Building the Kantorovich potential of three electrons on 11 sites of a square lattice

A finite lattice model has three electrons, at most one per site. The sites are A (0,0), B (2,0), C (0,1), D (1,1), E (0,2), F (1,2), G (2,2), H (0,3), J (1,3), K (2,3), L (1,4):

  A   B
  C D
  E F G
  H J K
    L

The Coulomb pair energy 120/r is rounded to w = 120, 85, 60, 54, 42, 40, 38, 33, 29 at squared distances r² = 1, 2, 4, 5, 8, 9, 10, 13, 17. The mean occupations are ρ = A 0.8, B 0.7, C 0.3, D 0.3, E 0.1, F 0.2, G 0.2, H 0.1, J 0.1, K 0.1, L 0.1. A plan is a mixture of configurations (lists of occupied sites) with these means, and V is the least mean repulsion of any plan. No quantum state with these occupations has less.

The pair energies are
   B   C   D   E   F   G   H   J   K   L
A 60 120  85  60  54  42  40  38  33  29
B     54  85  42  54  60  33  38  40  29
C        120 120  85  54  60  54  42  38
D             85 120  85  54  60  54  40
E                120  60 120  85  54  54
F                    120  85 120  85  60
G                         54  85 120  54
H                            120  60  85
J                                120 120
K                                     85

Given any potential u on the sites, call a configuration's repulsion minus its sum of u its net energy. If c is the lowest of the 165 net energies, averaging gives V ≥ c + Σ u_i ρ_i. Start from the Hartree potential Σ_{j≠i} w_ij ρ_j, rounded: u = A 143, B 131, C 229, D 234, E 206, F 214, G 179, H 156, J 177, K 156, L 124. The lowest is CDJ, with c = 234 − 229 − 234 − 177 = −406, so V ≥ −406 + 505.5 = 99.5.

If every lowest configuration has at most k electrons in a set S, but ρ(S) > k, raising u on S by δ gains δ(ρ(S) − k), until a fuller configuration ties. Each step scans many sets for an S with a large gain. It lists the configurations that are lowest, then one that ties with them soonest and its present net energy.
1. S = A has ρ = 0.8 but gets none from CDJ. ADJ has 1 there, at 183 − 143 − 234 − 177 = −371, so δ = 35. Now u = (178, 131, 229, 234, 206, 214, 179, 156, 177, 156, 124), c = −406, V ≥ 127.5.
2. S = AB has ρ = 1.5 but gets at most 1 from ADJ, CDJ. ABF has 2 there, at 168 − 178 − 131 − 214 = −355, so δ = 51. Now u = (229, 182, 229, 234, 206, 214, 179, 156, 177, 156, 124), c = −457, V ≥ 153.
3. S = BCDGHL has ρ = 1.7 but gets 1 from ABF, ADJ. BCJ has 2 there, at 146 − 182 − 229 − 177 = −442, so δ = 15. Now u = (229, 197, 244, 249, 206, 214, 194, 171, 177, 156, 139), c = −472, V ≥ 163.5.
4. S = ACKL has ρ = 1.3 but gets 1 from ABF, ADJ, BCJ. ADL has 2 there, at 154 − 229 − 249 − 139 = −463, so δ = 9. Now u = (238, 197, 253, 249, 206, 214, 194, 171, 177, 165, 148), c = −481, V ≥ 166.2.
5. S = ABCD has ρ = 2.1 but gets 2 from ABF, ADJ, ADL, BCJ. ABC has 3 there, at 234 − 238 − 197 − 253 = −454, so δ = 27. Now u = (265, 224, 280, 276, 206, 214, 194, 171, 177, 165, 148), c = −535, V ≥ 168.9.
6. S = G has ρ = 0.2 but gets none from ABC, ABD, ABF, ADJ, ADL, BCJ. BCG has 1 there, at 168 − 224 − 280 − 194 = −530, so δ = 5. Now u = (265, 224, 280, 276, 206, 214, 199, 171, 177, 165, 148), c = −535, V ≥ 169.9.
7. S = ABGHJKL has ρ = 2.1 but gets 2 from ABC, ABD, ABF, ADJ, ADL, BCG, BCJ. ABJ has 3 there, at 136 − 265 − 224 − 177 = −530, so δ = 5. Now u = (270, 229, 280, 276, 206, 214, 204, 176, 182, 170, 153), c = −545, V ≥ 170.4.
8. S = EH has ρ = 0.2 but gets none from ABC, ABD, ABF, ABJ, ADJ, ADL, BCG, BCJ. ABE has 1 there, at 162 − 270 − 229 − 206 = −543, so δ = 2. Now u = (270, 229, 280, 276, 208, 214, 204, 178, 182, 170, 153), c = −545, V ≥ 170.8.
9. S = K has ρ = 0.1 but gets none from ABC, ABD, ABE, ABF, ABJ, ADH, ADJ, ADL, BCG, BCJ. ADK has 1 there, at 172 − 270 − 276 − 170 = −544, so δ = 1. Now u = (270, 229, 280, 276, 208, 214, 204, 178, 182, 171, 153), c = −545, V ≥ 170.9.

The lowest configurations can now be mixed into ρ, and such a plan attains the bound:
probability | configuration | repulsion | sum of u
0.2 | ABF | 60 + 54 + 54 = 168 | 713
0.2 | BCG | 54 + 60 + 54 = 168 | 713
0.1 | ABC | 60 + 120 + 54 = 234 | 779
0.1 | ABE | 60 + 60 + 42 = 162 | 707
0.1 | ABJ | 60 + 38 + 38 = 136 | 681
0.1 | ADH | 85 + 40 + 54 = 179 | 724
0.1 | ADK | 85 + 33 + 54 = 172 | 717
0.1 | ADL | 85 + 29 + 40 = 154 | 699
Hence V = 0.2·168 + 0.2·168 + 0.1·234 + 0.1·162 + 0.1·136 + 0.1·179 + 0.1·172 + 0.1·154 = 170.9, which is 81.49 below the mean field, Σ_{i<j} w_ij ρ_i ρ_j = 252.39. Relative to that 81.49, the gap was 88% initially, 22% after step 2, 2.5% after step 5, 0.61% after step 7 and 0.12% after step 8.